Weighted clusters for the spin-1/2 XXZ model in a field on a modulated body-centred cubic lattice, J = (1, 0.3, 0.5, 0.4), Δ = 2, h = 2

Spins 1/2 sit on an infinite body-centred cubic lattice with a periodic pattern of couplings. Its 3D cell has four sites (A1, A2, B1, B2), and A2(1,0,0) is A2 shifted by (1,0,0) cells. Each cell's 16 bonds form four symmetry classes:
class 1, J₁ = 1: A1–A2, A1–A2(1,0,0) (making chains)
class 2, J₂ = 0.3: B1–B2, B1–B2(−1,0,0), B1–B2(0,−1,0), B1–B2(−1,−1,0) (making sheets)
class 3, J₃ = 0.5: A1–A2(0,−1,0), A1–A2(1,−1,0) (making chains)
class 4, J₄ = 0.4: A1–B1, A1–B1(1,0,0), A1–B2(0,−1,−1), A1–B2(1,−1,−1), A2–B1(0,0,−1), A2–B1(1,0,−1), A2–B2, A2–B2(−1,0,0) (making sheets)
H = Σ J (SˣᵢSˣⱼ + SʸᵢSʸⱼ + Δ SᶻᵢSᶻⱼ) − h Σ Sᶻᵢ counts each bond once, with Δ = 2, h = 2 and ħ = 1. Bound the ground-state energy per site, e.

Bounds are rounded outwards (lower ones down, upper ones up), and the levels in the term-by-term sum down. Unless stated otherwise, gaps and percentages come from the printed numbers.

Let t₁, t₂, t₃, t₄ be the means of ⟨SˣSˣ + SʸSʸ⟩ over each class, z₁, z₂, z₃, z₄ those of ⟨SᶻSᶻ⟩ over each class and m(A), m(B) those of ⟨Sᶻ⟩ over each letter's sites. Then e = 0.5 t₁ + 0.3 t₂ + 0.25 t₃ + 0.8 t₄ + z₁ + 0.6 z₂ + 0.5 z₃ + 1.6 z₄ − m(A) − m(B). Let each bond take the field (10/23)|J| from an A site and (5/7)|J| from a B site. One bond splits by its total Sᶻ, with levels −1, 0, 3/46, 43/46 in class 1; −0.3, 0, −9/140, 51/140 in class 2; −0.5, 0, 3/92, 43/92 in class 3; −0.2 ± √(0.2² + (9/161)²), −24/805, 346/805 in class 4. Term by term, e ≥ −(1/2) × 1 − 0.3 − (1/2) × 0.5 − 2 × 0.4077 = −1.8654.

Any state bounds e from above. These repeat a unit along the given cell vectors, perhaps with commuting or disjoint gates on top, so that interval arithmetic can evaluate them on the infinite lattice.
optimized unit | repeated by | e ≤
eight unentangled spins | (1,0,0) (1,−1,−2) (0,1,0) | −0.925 + 10⁻⁶
eight spins with 32 commuting gates exp(−iθSᶻSᶻ), one a bond, in local axes | (1,0,0) (1,−1,−2) (0,1,0) | −0.9618
one 16-site cluster | (1,1,0) (1,−1,0) (1,−1,−2) | −0.9465
one 16-site cluster joined by four 4-site gates | (1,1,0) (1,−1,0) (1,−1,−2) | −0.9549

For Anderson's cluster bound, spread one cell's total couplings, 2 for t₁, 1.2 for t₂, 1 for t₃, 3.2 for t₄, 4 for z₁, 2.4 for z₂, 2 for z₃, 6.4 for z₄, −4 for m(A) and −4 for m(B), over the matching terms in a cluster, to make an operator W. Averaged over its symmetry copies, ⟨W⟩ = 4e in the ground state, so e ≥ λ/4 for its lowest eigenvalue λ. The weights can be tuned, and other terms added with weights that cancel over equivalent places, since neither changes that average. These are five of 38 clusters tried with tuned weights, each the best trade-off of bound and simplicity in its size range, except IV, picked as a weaker contrast:
I, a square with three of its 20 neighbours: A1, A2, B2, A2(1,0,0), A1(0,1,0), B1, B1(1,0,0)
II, a square with five of its 22 neighbours: A1, A2, B2, B1(1,0,0), A2(1,0,0), B1, A1(−1,0,0), A1(0,1,0), B2(−1,0,0)
III, a square with eight of its 20 neighbours: A1, B1, B2, B1(1,0,0), A2(0,0,1), B2(0,−1,0), A2, A2(1,0,0), A1(1,0,0), A1(−1,0,0), A2(0,−1,0), A2(1,−1,0)
IV, a class-3 bond with ten of its 14 neighbours: A1, A2(0,−1,0), A1(−1,0,0), A2(1,−1,0), A2, A1(0,−1,0), A2(1,0,0), A1(−1,−1,0), B1, B2(0,−1,0), B2(0,−1,−1), B1(1,−1,−1)
V, a class-1 bond with twelve of its 14 neighbours: A1, A2, A1(−1,0,0), A2(1,0,0), A1(0,1,0), A2(0,−1,0), B1, B2, B1(1,0,−1), B2(0,−1,−1), B1(1,0,0), B1(0,0,−1), B2(−1,0,0), B2(1,−1,−1)

The table has certified lower bounds on e, with the number of free weights in brackets. The gap is from a row's best bound to the best trial state's energy, relative to that energy's magnitude, 0.9618.
cluster | sites | bonds by class | equal weights | tuned weights | added pair terms | added three-site terms | gap | seconds
I | 7 | 2+2+2+4 | −1.2197 | −1.0539 (5) | −1.0510 (7) | −1.0376 (15) | 7.9% | 0.5
II | 9 | 3+3+2+6 | −1.1534 | −1.0175 (27) | −1.0133 (47) | not run | 5.4% | 2
III | 12 | 4+4+4+10 | −1.0209 | −1.0006 (20) | −0.9943 (38) | −0.9844 (154)* | 2.3% | 50
IV | 12 | 6+2+3+8 | −1.0971 | −1.0151 (11) | −1.0125 (21) | −1.0064 (96) | 4.6% | 29
V | 14 | 3+6+4+12 | −1.0883 | −0.9893 (13) | −0.9888 (23) | not run | 2.8% | 15
A * marks a search that stopped early. On III, tuned weights close 34% of the gap from −1.0209, added pair terms 11% and added three-site terms 17%.

Number the sites of I from 1 to 7. Each row's terms share its weight evenly.
for | terms | equal weight | mean in a ground state of that W | tuned weight
t₁ | 1–2, 1–4 | 2 | −0.191 | 2
t₂ | 3–6, 3–7 | 1.2 | −0.113 | 1.2
t₃ | 2–5, 4–5 | 1 | −0.023 | 1
t₄ | 1–6, 1–7 | 1.6 | −0.117 | 1.665
t₄ | 2–3, 3–4 | 1.6 | −0.209 | 1.535
z₁ | 1–2, 1–4 | 4 | −0.203 | 4
z₂ | 3–6, 3–7 | 2.4 | −0.183 | 2.4
z₃ | 2–5, 4–5 | 2 | 0.197 | 2
z₄ | 1–6, 1–7 | 3.2 | −0.194 | 4.175
z₄ | 2–3, 3–4 | 3.2 | −0.201 | 2.225
m(A) | 1 | −1 | −0.378 | −1.312
m(A) | 2, 4 | −2 | 0.400 | −1.826
m(A) | 5 | −1 | 0.493 | −0.862
m(B) | 3 | −4/3 | −0.356 | −1.953
m(B) | 6, 7 | −8/3 | 0.470 | −2.047
Equal weights let m(A) be −0.378 on site 1 but 0.493 on the equivalent site 5. Tuning gives these two terms the weights −1.3 and −0.86, and both means become 0.001 in a mixture of the tuned W's lowest states. For total Sᶻ = −1/2, 1/2, 3/2, 5/2, 7/2, W's lowest levels are −4.2148, −4.2158, −4.2160, −3.4912, −0.3000, and no other sector goes below the least of them. With these rounded weights, interval Cholesky factorization proves W ≥ −4.2161, so e ≥ −1.0541. The table's −1.0539 comes from a separate certificate, with the weights tuned to seven decimals.

That optimum still tells apart operators that the lattice makes equivalent. Added terms equalize the sets (a) and (b) in turn.
set | added terms | mean just before its turn | weight
(a) | Sᶻ₁Sᶻ₃ | 0.168 | 1.53
(a) | Sᶻ₂Sᶻ₆, Sᶻ₄Sᶻ₇ | 0.162 | −1.53
(b) | SˣSˣ + SʸSʸ on 1–3 | 0.078 | 1.42
(b) | SˣSˣ + SʸSʸ on 2–6, 4–7 | 0.066 | −1.42
The 15 earlier weights are now 2, 1.2, 1, 1.66, 1.54, 4, 2.4, 2, 3.65, 2.75, −1.6, −1.63, −0.77, −1.76, −2.24. With this rounding, W ≥ −4.2045, so e ≥ −1.0512, a gain of 0.0029. With unrounded weights, the two steps bring 9% and 91% of the gain. The table's −1.0510 comes from a separate certificate, with the weights tuned to seven decimals.

The best lower bound is the table's entry for III with added three-site terms, whose certificate isn't printed. So −0.9844 ≤ e ≤ −0.9618, which is 0.0368 to 0.0594 below the unentangled state's −0.925. Diagonalizing 16 sites with periods (2,0,0) (1,1,−1) (0,1,1) gives an uncertified −0.7798, which the upper bound rules out for the infinite lattice.
uncertified mean | optimum of cluster III | best trial state | difference × coefficient in e
t₁ | −0.0822 | −0.0658 | 0.0082
t₂ | −0.0791 | −0.0293 | 0.0149
t₃ | −0.0457 | −0.0286 | 0.0043
t₄ | −0.0707 | −0.0290 | 0.0334
z₁ | −0.2314 | −0.2404 | −0.0090
z₂ | −0.2280 | −0.2439 | −0.0095
z₃ | −0.2265 | −0.2369 | −0.0052
z₄ | −0.2284 | −0.2404 | −0.0192
m(A) | −0.0025 | 0.0000 | −0.0025
m(B) | 0.0068 | 0.0000 | 0.0068
The last column adds up to 0.0222, which differs from cluster III's gap of 0.0226 as its optimum's means are only approximate.

Retuning cluster III, without added terms, at other values of h gives these bounds, beside some of its uncertified means:
h | e ≥ | m(A) | m(B)
0.5 | −0.9864 | 0.002 | 0.01
1 | −0.9895 | 0.003 | 0.01
1.5 | −0.9940 | 0.004 | 0.02
2.5 | −1.0133 | 0.02 | 0.12
3 | −1.0952 | 0.07 | 0.37
4 | −1.3581 | 0.15 | 0.45
Used as a trial state at another h, the original ground state has energy e + (−0.5 m(A) − 0.5 m(B))(h − 2), which can't be below that row's bound. Since e ≤ −0.9618, h = 2.5 gives 0.5 m(A) + 0.5 m(B) ≤ (−1.0133 + 0.9618)/(−0.5) ≤ 0.103 and h = 0.5 gives 0.5 m(A) + 0.5 m(B) ≥ (−0.9864 + 0.9618)/1.5 ≥ −0.017.